Anisotropic Rabi model with a Kerr term: bounds on ⟨a†a⟩

A doublet (σz = ±1, σ₊ = σ₋† = |↑⟩⟨↓|) couples to an untruncated oscillator a. In units of a's quantum,
H = a†a + 0.25σz + 0.02a†²a² + 1.5(aσ₊ + a†σ₋) + (a†σ₊ + aσ₋).
Enclose ⟨a†a⟩ in the lowest of the states that H connects to |0,↓⟩ (no quanta).

Bounds are rounded outwards (lower ones down, upper ones up), and pivots are rounded down. Widths come from the printed numbers.

aσ₊ annihilates |0,↓⟩, and a†σ₊ and a†σ₋ alternately generate |0,↓⟩, |1,↑⟩, |2,↓⟩, |3,↑⟩, |4,↓⟩, …. In this chain d(n) = ⟨n|H|n⟩ and β(n) = ⟨n−1|H|n⟩², counting sites from 0.
|2j,↓⟩: d(2j) = 2j − 0.25 + 0.02(2j)(2j−1) = 0.08j² + 1.96j − 0.25, β(2j) = 2.25(2j).
|2j+1,↑⟩: d(2j+1) = (2j+1) + 0.25 + 0.02(2j+1)(2j) = 0.08j² + 2.04j + 1.25, β(2j+1) = 2j+1.
Thus d = −0.25, 1.25, 1.79, 3.37, 3.99, 5.65, 6.35, 8.09, … and β = 0, 1, 4.5, 3, 9, 5, 13.5, 7, ….

The lowest state is a trial state for H + εa†a, whose lowest level therefore obeys E(ε) ≤ E(0) + ε⟨a†a⟩. So E(0) is needed from above, and E(±ε) from below. The state ψ = (158, −200, 186, −111, 73, −31, 16, −6, 2) has Σψ² = 118467 and Σdψ² = −6241 + 50000 + 61926.84 + 41521.77 + 21262.71 + 5429.65 + 1625.6 + 291.24 + 35.48 = 175852.29, and the links subtract 2(31600√1 + 37200√4.5 + 20646√3 + 8103√9 + 2263√5 + 496√13.5 + 96√7 + 12√18) ≥ 355539, so ⟨H⟩ ≤ (175852.29 − 355539)/118467 ≤ −1.5167. Its own value of a†a, (40000 + 69192 + 36963 + 21316 + 4805 + 1536 + 252 + 32)/118467 ≈ 1.47, is no bound.

For ε = 0.05, d(2j) = 0.08j² + 2.06j − 0.25 and d(2j+1) = 0.08j² + 2.14j + 1.3. For any weight q > 0, a link can lower the energy by at most qψ(n)² + (β/q)ψ(n−1)², by a completed square. So H ≥ diag R, with R(n) = d(n) − q(n) − β(n+1)/q(n+1) and q(0) = 0. The weights q(2j) = 2j and q(2j+1) = 0.8(2j+1) give
R(2j) = 0.08j² + 2.06j − 0.25 − 2j − 1.25 = 0.08j² + 0.06j − 1.5,
R(2j+1) = 0.08j² + 2.14j + 1.3 − 0.8(2j+1) − 2.25 = 0.08j² + 0.54j − 1.75.
Beyond site 8, R(n) ≥ R(10) = 0.8 ≥ x = −1.4462, so there the pivots of H − x, eliminated inwards by p(n) = d(n) − x − β(n+1)/p(n+1), are at least q(n). From q(9) = 7.2, rounding down:
p(8): 10.7162 − 9/7.2 → 9.4662
p(7): 9.8862 − 18/9.4662 → 7.9846
p(6): 8.0962 − 7/7.9846 → 7.2195
p(5): 7.3462 − 13.5/7.2195 → 5.4762
p(4): 5.6362 − 5/5.4762 → 4.7231
p(3): 4.9662 − 9/4.7231 → 3.0606
p(2): 3.3362 − 3/3.0606 → 2.356
p(1): 2.7462 − 4.5/2.356 → 0.8361
p(0): 1.1962 − 1/0.8361 → 0.0001
All are positive, so E(0.05) ≥ −1.4462.

For ε = −0.05, d(2j) = 0.08j² + 1.86j − 0.25 and d(2j+1) = 0.08j² + 1.94j + 1.2. The same q gives R(2j) = 0.08j² − 0.14j − 1.5 and R(2j+1) = 0.08j² + 0.34j − 1.85. Beyond site 8, R(n) ≥ R(10) = −0.2 ≥ x = −1.5937, and from q(9) = 7.2:
p(8): 10.0637 − 9/7.2 → 8.8137
p(7): 9.3337 − 18/8.8137 → 7.2914
p(6): 7.6437 − 7/7.2914 → 6.6836
p(5): 6.9937 − 13.5/6.6836 → 4.9738
p(4): 5.3837 − 5/4.9738 → 4.3784
p(3): 4.8137 − 9/4.3784 → 2.7581
p(2): 3.2837 − 3/2.7581 → 2.1959
p(1): 2.7937 − 4.5/2.1959 → 0.7444
p(0): 1.3437 − 1/0.7444 → 0.0003
So E(−0.05) ≥ −1.5937.

Hence ⟨a†a⟩ ≥ (−1.4462 + 1.5167)/0.05 = 1.41 and ⟨a†a⟩ ≤ (−1.5167 + 1.5937)/0.05 = 1.54. With more digits in the energies, and ⟨a†a⟩ ≈ 1.47 as the scale:
last site kept | ε | lower | upper | width/⟨a†a⟩
4 | ±0.1 | 0.90 | 2.08 | 0.80
4 | ±0.01 | −3.30 | 6.28 | 6.5
4 | ±0.001 | −46.3 | 49.3 | 65
8 | ±0.1 | 1.36 | 1.61 | 0.17
8 | ±0.01 | 1.454 | 1.492 | 0.026
8 | ±0.001 | 1.40 | 1.54 | 0.095
13 | ±0.1 | 1.36 | 1.60 | 0.16
13 | ±0.01 | 1.460 | 1.485 | 0.017
13 | ±0.001 | 1.4714 | 1.4739 | 0.0017

The curvature −E″(0) ≈ 2.4 adds about 2.4|ε| to the width at small ε, while errors in the energies are divided by |ε|. From the row with last site 13 and ε = ±0.001, 1.4714 ≤ ⟨a†a⟩ ≤ 1.4739.